Electron capture from He⁺ (n = 1) into V²²⁺ (n = 8)

An electron in ℝ³ has H = −½Δ − 23/r_A − 2/r_B in atomic units, with A and B fixed R apart. In ξ = (r_A+r_B)/R and η = (r_B−r_A)/R, the level 8kσ of VHe²⁴⁺ has axial angular momentum m = 0, no node in ξ and 7 nodes in η, and 9lσ has one more in η (the names are those of the united atom). How close do their energies E come for 7 ≤ R ≤ 11?

Bounds are rounded outwards (lower ones down, upper ones up). Percentages and the tables' bounds on the gap come from the printed numbers.

A's n = 8 parabolic state with n₁ = 0, n₂ = 7 has E ≈ −529/128 − 2/R − 168/(23R²) − 27.95/R³, and B's n = 1 state with n₂ = 0 has E ≈ −2 − 23/R. To order 1/R these uncertified curves meet at 21/(273/128) = 9.85, and with all their terms at 9.33. Their combinations have 7 + 0 = 7 or 8 nodes in η.

With E = −2p²/R², 2r_Ar_B(H−E) is the sum of X = −∂(ξ²−1)∂ + p²(ξ²−1) − 25Rξ on ξ > 1 and Y = −∂(1−η²)∂ + p²(1−η²) − 21Rη on |η| < 1. Both levels use X's lowest eigenvalue α, with Y's eighth or ninth β. Those never coincide, so 8kσ and 9lσ can't cross. As α + β grows with p and vanishes at a level, the level is above a trial energy exactly when α + β > 0 there. On Laguerre and Legendre series, X and Y are diagonal plus a sum of squares. Dropping the squares beyond a cut gives exact floors under α and β, and zeroing the coefficients beyond it gives ceilings.
At R = 9.25 and p = 13.87, 8kσ has α ≤ −212.1 and β ≤ 212.0, so α + β ≤ −0.1, and 9lσ has α ≥ −212.12 and β ≥ 212.18, so α + β ≥ 0.06. In Y, 192.4(1−η²) − 194.3η crests at η = −0.50 with the value 241.5, 29.5 above 8kσ's β ≈ 212.0, so the electron has to tunnel from B to A.

At 9.25, cuts at N Laguerre and L Legendre terms give:
N | L | 8kσ | 9lσ | apart by at least | time
2 | 18 | [−7.82, −4.49] | [−5.79, −4.17] | overlap | 20 ms
2 | 20 | [−4.82, −4.49] | [−4.78, −4.38] | overlap | 20 ms
3 | 23 | [−4.523, −4.501] | [−4.499, −4.489] | 0.002 | 20 ms
3 | 26 | [−4.5058, −4.5041] | [−4.4945, −4.4925] | 0.0096 | 20 ms
4 | 26 | [−4.5044, −4.5042] | [−4.4929, −4.4926] | 0.0113 | 20 ms
4 | 29 | [−4.5043, −4.5042] | [−4.4928, −4.4926] | 0.0114 | 20 ms

From 7 to 11 the two trade places. The last column has each one's probability (uncertified) of being on B's side of the crest in Y's potential.
R | 8kσ | 9lσ | gap ≤ | on B
7 | [−5.33, −5.32] | [−4.75, −4.74] | 0.59 | 0.96, 0.07
9.1 | [−4.542, −4.541] | [−4.509, −4.508] | 0.034 | 0.95, 0.05
9.2 | [−4.515, −4.514] | [−4.500, −4.499] | 0.016 | 0.78, 0.22
9.25 | [−4.50426, −4.50425] | [−4.49270, −4.49269] | 0.0116 | 0.43, 0.57
9.3 | [−4.498, −4.497] | [−4.482, −4.481] | 0.017 | 0.13, 0.87
9.4 | [−4.490, −4.489] | [−4.457, −4.456] | 0.034 | 0.02, 0.98
11 | [−4.41, −4.40] | [−4.10, −4.09] | 0.32 | <0.01, >0.99

A table says nothing between its rows, but the product RE falls as R grows, by the virial theorem. So on a stretch [x, y] the gap is at least (y × 9lσ's floor at y − x × 8kσ's ceiling at x)/y. For instance,
on [10.33, 11], (10.33×4.43 − 11×4.1)/11 ≥ 0.0601;
on [9.92, 10.33], (9.92×4.45 − 10.33×4.24)/10.33 ≥ 0.0333;
on [9.67, 9.92], (9.67×4.47 − 9.92×4.33)/9.92 ≥ 0.0273;
on [9.256, 9.268], (9.256×4.5032 − 9.268×4.4893)/9.268 ≥ 0.00806;
on [9.245, 9.256], (9.245×4.5051 − 9.256×4.4916)/9.256 ≥ 0.00814;
on [9.234, 9.245], (9.234×4.5071 − 9.245×4.4936)/9.245 ≥ 0.00813;
on [7.06, 7.99], (7.06×5.29 − 7.99×4.62)/7.99 ≥ 0.0542;
on [7, 7.06], (7×5.32 − 7.06×4.74)/7.06 ≥ 0.534.
24 stretches prove a gap of at least 0.00700, 40 stretches (1.1 s) prove 0.0105, and 81 stretches (2.4 s) prove 0.0113. So the least gap is in [0.0113, 0.0116], which fixes it to 2.7%; its top end is 0.58% of He⁺'s n = 1 binding energy.

The slopes of the two series differ by 21/R² − 14.6/R³ − 83.8/R⁴ = 0.216 at R = 9.25. With that, Landau–Zener theory (no bound) gives even odds of capture in one passage at the radial speed π(0.0116)²/(2 ln 2 × 0.216) = 0.0014.